Forces and potentials from energy bounds for ¹A₁, ³B₂ and ¹B₂ in two electrons on charges 3/2, 1 and 3/2 (isosceles triangle with apex angle 90°, R = 1.25 bohr)

Two electrons move in the continuum around fixed point charges: X(1) and X(3) are each a distance R from X(2), at an angle of 90°, where R = 1.25. In atomic units Ĥ = h₁ + h₂ + 1/r₁₂, with h = −∇²/2 − (3/2)/r_X(1) − 1/r_X(2) − (3/2)/r_X(3). Energies omit the Coulomb energy among the centres, 2·(3/2)/1.25 + (9/4)/1.768 ≈ 3.673. The point group is C2v, with X(1) at (0, 0.88, −0.22), X(2) at (0, 0, 0.66) and X(3) at (0, −0.88, −0.22). In each of the sectors ¹A₁ (totally symmetric), ³B₂ (transforming like y) and ¹B₂, the levels are E₀ ≤ E₁ ≤ …, with each multiplet counted once. What does an enclosure of E₀ prove about the exact state?

Bounds are rounded outwards (lower ones and ρ down, upper ones up), and the factor 2λ + 2c − s is rounded up. Relative widths come from the printed numbers.

Certified lower bounds on the levels of h include −3.1406 (1a₁), −2.2755 (1b₂), −1.7138 (2a₁), −0.9441 (2b₂) and −0.8901 (3b₂). Their sums bound the levels of Ĥ, as the repulsion is positive. Bazley's projection, 1/r₁₂ ≥ (Q r₁₂ Q)⁻¹ with Q spanned by the pairs of 39 orbitals, restores part of it:

sector | some low configurations without repulsion | Bazley's E₀ ≥ | Bazley's E₁ ≥
¹A₁ | (1a₁)² −6.2812, 1a₁ 2a₁ −4.8544, (1b₂)² −4.5510 | −5.4601 | −4.1703
³B₂ | 1a₁ 1b₂ −5.4161, 1a₁ 2b₂ −4.0847, 1a₁ 3b₂ −4.0307 | −4.8550 | −3.7300
¹B₂ | 1a₁ 1b₂ −5.4161, 1a₁ 2b₂ −4.0847, 1a₁ 3b₂ −4.0307 | −4.5338 | −3.7176

A normalized ψ of K correlated Gaussians has λ = ⟨Ĥ⟩ and r = (Ĥ − λ)ψ. Even with half its kinetic energy, h is certified to stay above −4.3. So with T the electrons' kinetic energy and any s > 0, Ĥ + c ≥ (T + s)/2 for c = 8.6 + s/2. Given ρ ≤ E₁ and μ ≥ ⟨r|(Ĥ + c)⁻¹|r⟩, the weighted Temple inequality bounds λ − E₀ by ε = μ(ρ + c)/(ρ − λ). Where Bazley's bound on E₀ is closer, ε is the distance to that. The part χ of ψ orthogonal to the exact state lies above ρ and has ⟨χ|Ĥ − E₀|χ⟩ ≤ ε, so ‖χ‖² ≤ b = ε/(ρ − λ) and ⟨χ|T|χ⟩ ≤ τ = 2ε + (2λ + 2c − s)b. By hydrogen's inequality ⟨χ|1/r|χ⟩ ≤ ‖χ‖‖∇χ‖, its 1/r₁₂ is at most √(bτ), and its Σ1/r over both electrons twice that. For an operator A ≥ 0, √⟨A⟩ obeys the triangle inequality, so the exact mean lies between the two values (√⟨ψ|A|ψ⟩ ± √⟨χ|A|χ⟩)², once the larger is divided by 1 − b. Each step is rounded outwards, with μ covering the rounding of λ, and each ± has one more unit in its last digit for the rounding of the root before it.

¹A₁ has ρ = −4.171, s = 2 and c = 9.6. Some smaller bases give:

K | λ | μ | ε | b | τ | √(T in ψ) ± √τ | exact T
32 | −5.42804 | 0.000877 | 0.00379 | 0.00302 | 0.0268 | 1.511 ± 0.165 | [1.8, 2.9]
64 | −5.428349 | 0.000114 | 0.000493 | 0.000393 | 0.00349 | 1.5108 ± 0.0592 | [2.10, 2.47]
128 | −5.4283858 | 1.15×10⁻⁵ | 0.0000497 | 3.96×10⁻⁵ | 0.000351 | 1.5108 ± 0.0189 | [2.22, 2.35]

At K = 256 (86 s), λ = −5.42838941 and μ = 1.44×10⁻⁶. Rounding up, ε = 0.00000622, b = 0.00000622/1.25738941 = 4.95×10⁻⁶, τ = 2·0.00000622 + 6.35·4.95×10⁻⁶ = 4.39×10⁻⁵ and √(bτ) = 1.48×10⁻⁵.

A | mean in ψ | its root ± √(bound in χ) | exact mean | relative width
T | 2.282627 | 1.51084 ± 0.00664 | [2.262, 2.303] | 1.8%
1/r₁₂ | 0.771434 | 0.87831 ± 0.00386 | [0.764, 0.779] | 1.9%
Σ1/r_X(1) | 2.123301 | 1.45716 ± 0.00546 | [2.107, 2.140] | 1.6%
Σ1/r_X(2) | 2.112548 | 1.45346 ± 0.00546 | [2.096, 2.129] | 1.6%

³B₂ has ρ = −3.73, s = 2 and c = 9.6. Some smaller bases give:

K | λ | μ | ε | b | τ | √(T in ψ) ± √τ | exact T
32 | −4.84548 | 0.000674 | 0.00355 | 0.00319 | 0.0311 | 1.733 ± 0.178 | [2.4, 3.7]
64 | −4.845731 | 7.38×10⁻⁵ | 0.000389 | 0.000349 | 0.00340 | 1.7331 ± 0.0585 | [2.80, 3.22]
128 | −4.8457566 | 9.95×10⁻⁶ | 0.0000524 | 4.70×10⁻⁵ | 0.000458 | 1.7331 ± 0.0216 | [2.92, 3.08]

At K = 256 (81 s), λ = −4.84575966 and μ = 1.29×10⁻⁶. Rounding up, ε = 0.00000679, b = 0.00000679/1.11575966 = 6.09×10⁻⁶, τ = 2·0.00000679 + 7.51·6.09×10⁻⁶ = 5.94×10⁻⁵ and √(bτ) = 1.91×10⁻⁵.

A | mean in ψ | its root ± √(bound in χ) | exact mean | relative width
T | 3.003692 | 1.73312 ± 0.00772 | [2.977, 3.031] | 1.8%
1/r₁₂ | 0.548564 | 0.74065 ± 0.00439 | [0.542, 0.556] | 2.6%
Σ1/r_X(1) | 2.204239 | 1.48467 ± 0.00620 | [2.185, 2.223] | 1.7%
Σ1/r_X(2) | 1.785301 | 1.33615 ± 0.00620 | [1.768, 1.802] | 1.9%

¹B₂ has ρ = −3.718, s = 2 and c = 9.6. Some smaller bases give:

K | λ | μ | ε | b | τ | √(T in ψ) ± √τ | exact T
32 | −4.4823 | 0.00158 | 0.0122 | 0.0160 | 0.157 | 1.614 ± 0.398 | [1.4, 4.2]
64 | −4.48291 | 0.000161 | 0.00124 | 0.00163 | 0.0160 | 1.614 ± 0.128 | [2.20, 3.04]
128 | −4.482965 | 1.93×10⁻⁵ | 0.000149 | 0.000195 | 0.00191 | 1.6144 ± 0.0439 | [2.46, 2.76]

At K = 256 (83 s), λ = −4.4829714 and μ = 2.89×10⁻⁶. Rounding up, ε = 0.0000223, b = 0.0000223/0.7649714 = 2.92×10⁻⁵, τ = 2·0.0000223 + 8.24·2.92×10⁻⁵ = 0.000286 and √(bτ) = 9.14×10⁻⁵.

A | mean in ψ | its root ± √(bound in χ) | exact mean | relative width
T | 2.60620 | 1.6144 ± 0.0171 | [2.55, 2.67] | 4.6%
1/r₁₂ | 0.816828 | 0.90379 ± 0.00958 | [0.799, 0.835] | 4.4%
Σ1/r_X(1) | 2.01876 | 1.4208 ± 0.0137 | [1.979, 2.058] | 3.9%
Σ1/r_X(2) | 1.84972 | 1.3600 ± 0.0137 | [1.812, 1.888] | 4.1%

The total energy E is E₀ ∈ [λ − ε, λ] plus the centres' own [3.6727, 3.6728]. The virial theorem gives the force on a uniform stretch, −R dE/dR = E + ⟨T⟩:

state | E | E + ⟨T⟩ | dE/dR | the frame tends to
¹A₁ | [−1.7557, −1.7555] | [0.5063, 0.5475] | [−0.438, −0.405] | expand
³B₂ | [−1.1731, −1.1729] | [1.8039, 1.8581] | [−1.487, −1.443] | expand
¹B₂ | [−0.8103, −0.8101] | [1.7397, 1.8599] | [−1.488, −1.391] | expand

The exact means are ordered as follows.
T: ¹A₁ < ¹B₂ < ³B₂
1/r₁₂: ³B₂ < ¹A₁ < ¹B₂
Σ1/r_X(1): ¹B₂ < ¹A₁ < ³B₂
Σ1/r_X(2): ³B₂ < ¹B₂ < ¹A₁